12 + 4 unequal charges on the sphere S² with the inverse-cube repulsion 1/r³

16 classical particles lie on the unit sphere in ℝ³: 12 of kind A with charge q = 1 and 4 of kind B with charge q = 2. A pair at chord distance r has the energy qq′ times 1/r³. Enclose the lowest total energy E₀.

Bounds are rounded outwards (lower ones down, upper ones up). Gaps come from the printed bounds.

With t = x·y = 1 − r²/2, two unit charges have f(t) = 1/(2 − 2t)^(3/2). The zonal polynomials of S² are P₁ = t, P₂ = (3t² − 1)/2, P₃ = (5t³ − 3t)/2, P₄ = (35t⁴ − 30t² + 3)/8, … By the addition theorem, Σ_ij z_i z_j P_k(t_ij) ≥ 0 for any weights z.

First take z = q. Then any h = Σ c_k P_k ≤ f with c₁, c₂, … ≥ 0 gives E₀ ≥ [400c₀ − 28h(1)]/2, as Σq = 20 and Σq² = 28. That is the Delsarte–Yudin problem for M = 100/7 ≈ 14.286 equal particles. If their low multipoles vanished, a particle's partners would have Σ t^j = M⟨t^j⟩ − 1, with the uniform average ⟨t^j⟩, that is −1, 3.7619, −1, 1.8571, −1, 1.0408, … The best h of degree m touches f at the nodes t of their Gauss or Radau rule, with weights w, and proves 14 Σ w f. The table uses the unrounded t and w.
m | t (w) | f(t) | lower bound
1 | −0.075 (13.29) | 0.3171 | 58.9
2 | −1 (3.25), 0.225 (10.03) | 0.1250, 0.5180 | 78.4
3 | −0.624 (6.37), 0.430 (6.92) | 0.1708, 0.8216 | 94.8
4 | −1 (1.33), −0.395 (6.34), 0.506 (5.62) | 0.1250, 0.2145, 1.018 | 101.35
5 | −0.849 (2.74), −0.251 (5.47), 0.533 (5.07) | 0.1406, 0.2527, 1.107 | 103.34

A single h touches f at the same t for all pairs, whatever their charges. Instead give pairs of the kinds a and b their own h_ab = c_ab + Σ G_k[a, b] P_k ≤ f. If the matrices G_k are positive semidefinite, each multipole term T_k = ½ Σ_ij q_i q_j G_k[a_i, a_j] P_k(t_ij) is nonnegative, and E is a constant plus Σ_pairs qq′(f − h_ab) + Σ T_k. A certificate of degree 4, checked in interval arithmetic, is
h_AA = 0.85969 + 1.6073 P₁ + 1.4389 P₂ + 0.9331 P₃ + 0.3668 P₄
h_AB = 0.79049 + 1.3502 P₁ + 1.0999 P₂ + 0.6178 P₃ + 0.2026 P₄
h_BB = 0.71709 + 1.1343 P₁ + 0.8408 P₂ + 0.4106 P₃ + 0.112 P₄
The G_k pass an exact positivity test, with determinants 0.00012, 4.7×10⁻⁵, 0.0015, 3.5×10⁻⁵. The constant is qq′c_ab for each pair, less ½q² Σ_k G_k[a, a] for each particle:
E₀ ≥ 66 × 0.85969 + 96 × 0.79049 + 24 × 0.71709 − 6 × 4.3461 − 8 × 2.4977 = 103.77854.

Semidefinite programs give the best certificates. The middle columns are the dual optimum's nearest shell with at least 0.05 partners, as t (partners), and are uncertified.
degree | A around A | A around B | B around B | lower bound | seconds
1 | −0.035 (11) | −0.086 (12) | −0.139 (3) | 59.1 | 0.08
2 | 0.279 (7.82) | 0.209 (9.92) | 0.132 (1.77) | 78.8 | 0.1
4 | 0.587 (4.34) | 0.484 (5.36) | 0.358 (1.27) | 103.80 | 0.2
5 | 0.634 (3.38) | 0.513 (5.38) | 0.359 (0.8) | 107.150 | 0.2
6 | 0.63 (3.1) | 0.526 (5.86) | 0.376 (0.09) | 107.420 | 0.3
10 | 0.634 (3.02) | 0.525 (5.95) | −0.34 (2.97) | 107.493 | 0.4
18 | 0.634 (3.02) | 0.525 (5.95) | −0.34 (2.97) | 107.494 | 0.9

The best of 800 numerical descents (point group Td) has its nearest pairs in these ranges (up to four in a row).
pairs | t (partners) | energy of all such pairs
A around A | 0.64 to 0.63 (3), −0.09 (4), −0.45 (2), −0.82 (2) | 40.5063
A around B | 0.52 (6), −0.18 (3), −0.87 (3) | 61.4812
B around B | −0.33 (3) | 5.5114
So 107.494 ≤ E₀ ≤ 107.499. Relative to the upper bound, the gap is 3.9% with a single h of degree 5, and with matrices 45% at degree 1, 27% at 2, 3.4% at 4, 0.32% at 5, 0.073% at 6, 0.0056% at 10 and 0.0047% at 18.